Extended Bose–Hubbard model on the plane of coupled ladders at filling 1/2

Each site of the infinite plane of coupled ladders (a square lattice whose horizontal bonds are, column by column, rungs and links) holds any number of bosons, n = b†b. A site has 2 leg bonds, 1 rung bond and 1 link bond.
H = −Σ_leg K_ij − ½ Σ_rung K_ij − ½ Σ_link K_ij + 4 Σ_leg n_i n_j + 2 Σ_rung n_i n_j + 2 Σ_link n_i n_j + Σ u_i, with K_ij = b_i†b_j + h.c. and u = 15n(n − 1).
Bound e, the lowest energy per site at mean density ⟨n⟩ = 1/2.

Bounds and percentage ranges are rounded outwards (lower ends down, upper ends up). Gaps and other percentages come from the printed numbers.

Anderson's bound writes H as a sum of overlapping cluster Hamiltonians h, each at least its lowest level. Single bonds need no chemical potential here. Each h conserves N = Σ n, so small N can be diagonalized (levels at or near the minimum are rounded down, to certified floors). For the tail of large N, h is bounded by a sum of one-site floors, since ±K_ij ≤ n_i + n_j, and n_i n_j ≥ 0.
A leg bond has h = −K₁₂ + 4n₁n₂ + (1/3)(u₁ + u₂). On |1, 1⟩, |2, 0⟩ (symmetrized) it is [4, −2; −2, 10]. For N = 0…2 the lowest levels are 0, −1.0001, 3.394. For whole n the floor is 5n² − 6n ≥ 9n − 10 on each end, so h ≥ 9N − 20, which is at least 7 from N = 3 on.
A rung bond has 1/2 times the h of a leg bond.
A link bond has 1/2 times the h of a leg bond.
So e ≥ −1.0001 + 1/2 × (−0.5001) + 1/2 × (−0.5001) ≥ −1.501.

For the star of bonds around a site, let h be 0.41u − 2.79n at the centre, plus the mean of 0.37u − 1.87n − K + 4n n_centre over its 2 leg neighbours, plus 0.11u − 0.46n − 0.25K + n n_centre for its rung neighbour, plus 0.11u − 0.46n − 0.25K + n n_centre for its link neighbour. For N = 0…4 the lowest levels are 0, −3.0719, −2.851, −2.843, −3.07, and none is below −0.617 from there to N = 7. For whole n the floor is 6.15n² − 10.44n ≥ 5n − 9.29 on the centre, 2.775n² − 4.21n ≥ 5n − 7.32 on each of 2 tips, 1.65n² − 2.36n ≥ 5n − 8.12 on one tip and 1.65n² − 2.36n ≥ 5n − 8.12 on one tip, so h ≥ 5N − 40.17, which is at least −0.17 from N = 8 on. The stars add up to H with u replaced by u − 5.58n, so e ≥ 2.79 − 3.0719 ≥ −0.282.

Trial states bound e from above. The best Gutzwiller product of one-site states that was found has n = 0 on 2 of 4 sites, and n = 1 on 2 of 4 sites. On-site energy 0, neighbours' interaction 0 and hopping 0 give, allowing 0.001 for rounding errors, e ≤ 0.001. Products of clusters of 2 sites, holding 1/2 of the leg bonds, give −0.062. Those of 4 sites, holding 3/4 of the leg bonds, give −0.093.

In the table, a cluster's bonds first have equal weights within a class, each with its share of its ends. Then each u, n, K_ij and n_i n_j gets its own weight. The chemical potential is optimized for every entry. Sectors up to the listed N are certified one by one, on symmetric states, which hold the lowest level by Perron–Frobenius. A double star is a bond and every bond that touches it. 'With all neighbours' adds every adjacent site, and all bonds among them. Gaps from the reweighted bounds to −0.093 are relative to T = 0.186, the size of the hopping energy in the cluster product.
clusters | sites | N ≤ | states in the largest sector | e ≥ (equal) | e ≥ (reweighted) | gap | seconds
bonds | 2, 2, 2 | 24 | 13 | −1.501 | −1.501 | 757% | 0.4
4-rings | 4, 4 | 6 | 24 | −0.708 | −0.708 | 331% | 0.1
stars | 5 | 8 | 295 | −0.282 | −0.282 | 102% | 0.4
two 4-rings on one bond | 6, 6, 6 | 9 | 1001 | −0.425 | −0.300 | 111% | 2
double stars | 8, 8, 8 | 14 | 58200 | −0.271 | −0.219 | 68% | 62
bonds with all neighbours | 8, 8, 8 | 14 | 58200 | −0.332 | −0.215 | 66% | 86

For the bonds with all neighbours, leaving the weights of n, of u or of the bonds unoptimized gives −0.254, −0.224 or −0.332. With all weights free, also making equivalent sites agree on every P(n) up to n = 4 adds nothing visible. Thus −0.215 ≤ e ≤ −0.093, and the Gutzwiller bound is too high by 50% to 117% of T.

With the hopping scaled by s, using reweighted stars:
s | e ≥ | Gutzwiller e ≤ | its largest |⟨b⟩|
1/4 | −0.019 | 0.001 | 0
1/2 | −0.074 | 0.001 | 0
3/4 | −0.163 | 0.001 | 0
5/4 | −0.427 | 0.001 | 0
3/2 | −0.595 | 0.001 | 0
2 | −1.153 | −0.312 | 0.59
As e is concave in s, the true hopping energy at s = 1 is at least (−0.595 + 0.093)/0.5 = −1.004 and at most (−0.093 + 0.019)/0.75 < −0.098.